Two-sided bounds on the π ionization energies of boroxine

Boroxine, B₃H₃O₃, is the planar ring O–BH–O–BH–O–BH, numbered 1 to 6 in that order. The ring atoms lie on a circle in the yz plane, with z pointing from its centre to O1 and numbers increasing from +z towards +y, and outside bonds are radial. Its bonds, and their symmetric copies, are O1–B2 = 1.37 and B–H = 1.19 Å. Ĥ is the Coulomb Hamiltonian of 6 π electrons (36 more are frozen) in 6 orbitals: π₁² π₂² π₃² of Hartree–Fock (RHF) in cc-pVDZ, and the 3 virtual π combinations closest to the STO-3G space. Its rounded integrals define a finite-basis problem, not the continuum one. Energies are in eV, with totals counted from E(RHF) = −300.708 Eh. The Fock levels are π₁ −17.41, π₂ −14.81, π₃ −14.81, π₄ 6.30, π₅ 6.30 and π₆ 9.59. Percentages are uncertified weights of vectors in excitations i → a of the RHF determinant (only the largest are listed).

ψ is the lowest of 95 ¹A₁ states (in C₂v). Bound the vertical ionization energies I₁ ≤ I₂ ≤ …, counted within each symmetry, to ²B₁ states of B₃H₃O₃⁺ in the same orbitals, with trial spaces of up to n + 1 holes and n particles (1h, 2h1p, …) and sharp floors under higher levels. Bounds are rounded outwards. Widths are taken from the printed bounds; other table entries, intermediate steps and diagnostics use unrounded values.

As exceptions, the intervals for I + ε and comparisons between bounds come from the printed numbers. In the tables, the Ritz value θ₁ is an upper bound, and so is rounded up.

A converged Temple bound fixes ψ's energy at −0.4513. Counted from there, Ritz values θ_j are upper bounds on I_j. Let W be the Gram matrix of their residuals, with W₁₁ = σ₁². Let β_m be level m + 1, rounded down after an untimed diagonalization and proved by a Cholesky factorization, so that I_(m+1) ≥ β_m. If θ_m < β_m, the eigenvalues of the m×m matrix θ_j δ_jk − W_jk/√((β_m − θ_j)(β_m − θ_k)) are lower bounds on I₁ to I_m (Lehmann; Temple for m = 1).

²B₁ has 108 states, beginning with 94% π₃ hole, 92% π₁ hole, 40% π₂ π₃ → π₄ and 28% π₂ π₃ → π₄, and β₁ = 16.61, β₂ = 24.42 and β₃ = 25.08. The bare π₃ hole has θ = 14.814 + 0.451, and 65% of its variance is from 2h1p terms; its largest part is 19% π₁ π₃ → π₆. At 2h1p, θ₁ = 14.363, θ₂ = 16.967, W₁₁ = 12.40, W₂₂ = 11.29 and |W₁₂| = 0. Temple gives I₁ ≥ 14.363 − 12.40/(16.61 − 14.363) ≈ 8.84. For m = 2 the diagonal is 14.363 − 12.40/10.057 = 13.13 and 16.967 − 11.29/7.453 = 15.45, so I₁ ≥ 13.13 and I₂ ≥ 15.45.
space | size | ms | θ₁ | σ₁ | I₁ ≥ (m = 1) | I₁ ≥ (m = 2) | I₁ ≥ (m = 3) | I₂ without β₁
1h | 2 | 0.9 | 15.27 | 5.40 | −6.45 | 12.07 | – | [13.89, 17.86]
2h1p | 16 | 1 | 14.37 | 3.52 | 8.84 | 13.13 | – | [15.45, 16.97]
3h2p | 54 | 2 | 14.016 | 0.994 | 13.634 | 13.920 | 7.233 | [16.51, 16.64]
4h3p | 92 | 2 | 13.999 | 0.354 | 13.950 | 13.986 | 13.986 | [16.605, 16.618]
5h4p | 106 | 1 | 13.9965 | 0.0526 | 13.9953 | 13.9961 | 13.9961 | [16.6154, 16.6157]
At 1h, m = 2 is 6.8 times as tight as Temple. At 3h2p, m = 3 is 18 times looser than Temple.

The best bounds, including those from β, compare with Koopmans' theorem (ε is the Fock level, as rounded) as follows, for the distinct tabulated levels enclosed to within 2 eV:
state | largest part | I | width/I | Koopmans' −ε | I + ε
1 ²B₁ | 94% π₃ hole | [13.9961, 13.9965] | 0.0029% | 14.81 | [−0.8139, −0.8135]
2 ²B₁ | 92% π₁ hole | [16.6154, 16.6157] | 0.0018% | 17.41 | [−0.7946, −0.7943]